Bounding H² instead of H: the cluster model in a field on a tetrahedron

Each site has a spin ½ with Pauli matrices X, Y, Z, and a string is a product of these. Enclose the lowest eigenvalue E₀ of
  (a) H = −2X₁Z₂Z₃Z₄ − 2Z₁X₂Z₃Z₄ − 2Z₁Z₂X₃Z₄ − 2Z₁Z₂Z₃X₄ − 3Y₁ − 2Y₂ − 3Y₃ − 3Y₄
  (b) H = −X₁Z₂Z₃Z₄ − Z₁X₂Z₃Z₄ − Z₁Z₂X₃Z₄ − Z₁Z₂Z₃X₄ − 3Y₁ − Y₂ − Y₃ − Y₄

Bounds are rounded outwards (lower ones down, upper ones up). Percentages come from the rounded numbers as printed.

(a) A sum Σ aP of mutually anticommuting strings squares to Σ a², so it is at least −√(Σ a²). Splitting the terms into such groups,
  −3Y₁ − 2Z₁Z₂Z₃X₄ ≥ −√(9 + 4) = −√13
  −2Y₂ − 2Z₁Z₂X₃Z₄ ≥ −√(4 + 4) = −2√2
  −3Y₃ − 2Z₁X₂Z₃Z₄ ≥ −√(9 + 4) = −√13
  −2X₁Z₂Z₃Z₄ − 3Y₄ ≥ −√(4 + 9) = −√13
and E₀ ≥ −2√2 − 3√13 ≥ −13.6451.

In H², only commuting pairs leave cross terms:
  2(−2X₁Z₂Z₃Z₄)(−2Z₁X₂Z₃Z₄) = 8Y₁Y₂
  2(−2X₁Z₂Z₃Z₄)(−2Z₁Z₂X₃Z₄) = 8Y₁Y₃
  2(−2X₁Z₂Z₃Z₄)(−2Z₁Z₂Z₃X₄) = 8Y₁Y₄
  2(−2Z₁X₂Z₃Z₄)(−2Z₁Z₂X₃Z₄) = 8Y₂Y₃
  2(−2Z₁X₂Z₃Z₄)(−2Z₁Z₂Z₃X₄) = 8Y₂Y₄
  2(−2Z₁Z₂X₃Z₄)(−2Z₁Z₂Z₃X₄) = 8Y₃Y₄
  2(−3Y₁)(−2Y₂) = 12Y₁Y₂
  2(−3Y₁)(−3Y₃) = 18Y₁Y₃
  2(−3Y₁)(−3Y₄) = 18Y₁Y₄
  2(−2Y₂)(−3Y₃) = 12Y₂Y₃
  2(−2Y₂)(−3Y₄) = 12Y₂Y₄
  2(−3Y₃)(−3Y₄) = 18Y₃Y₄
So H² = 47 + 20Y₁Y₂ + 26Y₁Y₃ + 26Y₁Y₄ + 20Y₂Y₃ + 20Y₂Y₄ + 26Y₃Y₄.

Grouping again,
  20Y₁Y₂ + 26Y₁Y₃ + 20Y₂Y₃ + 26Y₁Y₄ + 20Y₂Y₄ + 26Y₃Y₄ ≤ 138 (term by term)
Thus H² ≤ 185 and E₀ ≥ −√185 ≥ −13.6015.

For an upper bound, start from the state with Y₁ = Y₂ = Y₃ = Y₄ = 1. With c = cos θ and s = sin θ, U = exp(iθG/2) has U†PU = cP + i·sPG if P anticommutes with G. Apply U for
  G = X₁Z₂X₃Z₄, c₁ = 4/5, s₁ = −3/5
Only products of the fixed strings have nonzero means in the starting state, so ⟨X₁Z₂Z₃Z₄⟩ = ⟨Z₁X₂Z₃Z₄⟩ = ⟨Z₁Z₂X₃Z₄⟩ = ⟨Z₁Z₂Z₃X₄⟩ = −s₁ = 3/5, ⟨Y₁⟩ = ⟨Y₂⟩ = ⟨Y₃⟩ = ⟨Y₄⟩ = c₁ = 4/5. This gives ⟨H⟩ = −2·(3/5) − 2·(3/5) − 2·(3/5) − 2·(3/5) − 3·(4/5) − 2·(4/5) − 3·(4/5) − 3·(4/5) = −68/5 = −13.6.

Hence −13.6015 ≤ E₀ ≤ −13.6, a gap of 0.011% of the trial energy's depth below the spectrum's mean (at 0). Numerically (uncertified) E₀ ≈ −13.60147, so the upper bound has all of the slack, but for rounding.

(b) Grouping the terms,
  −3Y₁ − Z₁Z₂Z₃X₄ ≥ −√(9 + 1) = −√10
  −Y₂ − Z₁Z₂X₃Z₄ ≥ −√(1 + 1) = −√2
  −Y₃ − Z₁X₂Z₃Z₄ ≥ −√(1 + 1) = −√2
  −X₁Z₂Z₃Z₄ − Y₄ ≥ −√(1 + 1) = −√2
and E₀ ≥ −3√2 − √10 ≥ −7.4050.

The cross terms are
  2(−X₁Z₂Z₃Z₄)(−Z₁X₂Z₃Z₄) = 2Y₁Y₂
  2(−X₁Z₂Z₃Z₄)(−Z₁Z₂X₃Z₄) = 2Y₁Y₃
  2(−X₁Z₂Z₃Z₄)(−Z₁Z₂Z₃X₄) = 2Y₁Y₄
  2(−Z₁X₂Z₃Z₄)(−Z₁Z₂X₃Z₄) = 2Y₂Y₃
  2(−Z₁X₂Z₃Z₄)(−Z₁Z₂Z₃X₄) = 2Y₂Y₄
  2(−Z₁Z₂X₃Z₄)(−Z₁Z₂Z₃X₄) = 2Y₃Y₄
  2(−3Y₁)(−Y₂) = 6Y₁Y₂
  2(−3Y₁)(−Y₃) = 6Y₁Y₃
  2(−3Y₁)(−Y₄) = 6Y₁Y₄
  2(−Y₂)(−Y₃) = 2Y₂Y₃
  2(−Y₂)(−Y₄) = 2Y₂Y₄
  2(−Y₃)(−Y₄) = 2Y₃Y₄
So H² = 16 + 8Y₁Y₂ + 8Y₁Y₃ + 8Y₁Y₄ + 4Y₂Y₃ + 4Y₂Y₄ + 4Y₃Y₄.

Grouping again,
  8Y₁Y₂ + 8Y₁Y₃ + 4Y₂Y₃ + 8Y₁Y₄ + 4Y₂Y₄ + 4Y₃Y₄ ≤ 36 (term by term)
Thus H² ≤ 52 and E₀ ≥ −2√13 ≥ −7.2112.

For an upper bound, start from the state with Y₁ = Y₂ = Y₃ = Y₄ = 1. Apply U for
  G = X₁Z₂X₃Z₄, c₁ = 4/5, s₁ = −3/5
Then ⟨X₁Z₂Z₃Z₄⟩ = ⟨Z₁X₂Z₃Z₄⟩ = ⟨Z₁Z₂X₃Z₄⟩ = ⟨Z₁Z₂Z₃X₄⟩ = −s₁ = 3/5, ⟨Y₁⟩ = ⟨Y₂⟩ = ⟨Y₃⟩ = ⟨Y₄⟩ = c₁ = 4/5. This gives ⟨H⟩ = −3/5 − 3/5 − 3/5 − 3/5 − 3·(4/5) − 4/5 − 4/5 − 4/5 = −36/5 = −7.2.

Hence −7.2112 ≤ E₀ ≤ −7.2, a gap of 0.16% of the trial energy's depth below the spectrum's mean (at 0). Numerically E₀ ≈ −7.2111, so the upper bound has all of the slack, but for rounding.